A Delsarte–Yudin test of an eigenspace embedding of the dual polar graph of U(6, 2) as a ground state of exp(−2r)/r on S²¹

N = 891 classical particles lie on the unit sphere in ℝ²², and r is the chord between two. The energy E sums exp(−2r)/r over all 396495 pairs, and E₀ is its minimum. The candidate is the vertices of the dual polar graph of U(6, 2), which is distance-regular with intersection array {42, 40, 32; 1, 5, 21}, projected on the eigenspace −21 of its adjacency matrix and normalized.

Bounds are rounded outwards (lower ones down, upper ones up).

A vertex has 42, 336, 512 others at graph distances 1, 2, 3. The eigenvalue equation for the inner products t_i at distance i reads 42t₁ = −21, 1 + t₁ + 40t₂ = −21t₁, 5t₁ + 5t₂ + 32t₃ = −21t₂, so they are −1/2, 1/4, −1/8. Their squares sum to 81/2 over all vertices, which confirms the dimension 891/(81/2) = 22.

Write exp(−2r)/r as f(t), with t = x·y = 1 − r²/2. The zonal polynomials of S²¹ are P₁ = t, P₂ = (22t² − 1)/21, P₃ = (8t³ − t)/7, P₄ = (208t⁴ − 48t² + 1)/161, P₅ = (728t⁵ − 260t³ + 15t)/483, P₆ = (1456t⁶ − 728t⁴ + 78t² − 1)/805, … Decimals are calculated from unrounded values, and then rounded.
t | partners n | f | P₂ | P₃ | P₄ | P₅
−1/2 | 42 | 0.0180717062 | 3/14 | −1/14 | 2/161 | 3/644
−1/8 | 512 | 0.0331913789 | −1/32 | 1/64 | 11/5888 | −271/94208
1/4 | 336 | 0.0704943794 | 1/56 | −1/56 | −19/2576 | 17/20608
So E/N = ½ Σ n f = 20.7195546. The candidate's structure factors S_k = 1 + Σ n P_k are S₁ = 0, S₂ = 0, S₃ = 0, S₄ = 0, S₅ = 0, S₆ = 5103/3680, so it's a 5-design. Any configuration's S_k are sums of squares, and for h = Σ c_k P_k,
2E/N = 891c₀ − h(1) + Σ n (f − h) + Σ_(k≥1) c_k S_k.
A bound needs h ≤ f and c₁, c₂, … ≥ 0.

Equality needs h to touch f at each of the candidate's values of t, tangentially. That takes degree 5, which the design's strength covers. The divided differences of f at −1/2, −1/2, −1/8, −1/8, 1/4, 1/4 are
order 0: 0.0180717062, 0.0180717062, 0.0331913789, 0.0331913789, 0.0704943794, 0.0704943794
order 1: 0.0268913109, 0.0403191273, 0.0590068958, 0.099474668, 0.162113092
order 2: 0.0358075106, 0.0498340493, 0.107914059, 0.167035799
order 3: 0.0374041034, 0.0774400131, 0.157657972
order 4: 0.053381213, 0.106957278
order 5: 0.0714347536
Newton's products expand as
t + 1/2 = 1/2 + P₁
(t + 1/2)² = 13/44 + P₁ + (21/22) P₂
(t + 1/2)²(t + 1/8) = 29/352 + (1/2) P₁ + (189/176) P₂ + (7/8) P₃
(t + 1/2)²(t + 1/8)² = 93/2816 + (15/64) P₁ + (13041/18304) P₂ + (35/32) P₃ + (161/208) P₄
(t + 1/2)²(t + 1/8)²(t − 1/4) = 27/11264 + (225/6656) P₁ + (12579/73216) P₂ + (251/512) P₃ + (161/208) P₄ + (69/104) P₅
So h = 0.0471126166 + 0.0963268815 P₁ + 0.124652137 P₂ + 0.126134064 P₃ + 0.0966123588 P₄ + 0.0473942116 P₅. The slack f − h = (t + 1/2)²(t + 1/8)²(t − 1/4)² f⁽⁶⁾(ξ)/720 is nonnegative, like every derivative of f.

Hence E₀/N ≥ (891c₀ − h(1))/2 ≈ (891 × 0.0471126166 − 0.53823227)/2. Both slack sums vanish exactly on the candidate, so it is a ground state, and 20.719554 ≤ E₀/N ≤ 20.719555. Newton's products have no negative coefficient on P₁, P₂, …, so the proof works for every f with nonnegative derivatives: the candidate is universally optimal in Cohn and Kumar's sense.

Lower degrees give 18.5 (degree 1, contacts at −0.001), 19.5 (degree 2, contacts at −1, 0.043), 20.61 (degree 3, contacts at −0.223, 0.199) and 20.686 (degree 4, contacts at −1, −0.186, 0.224).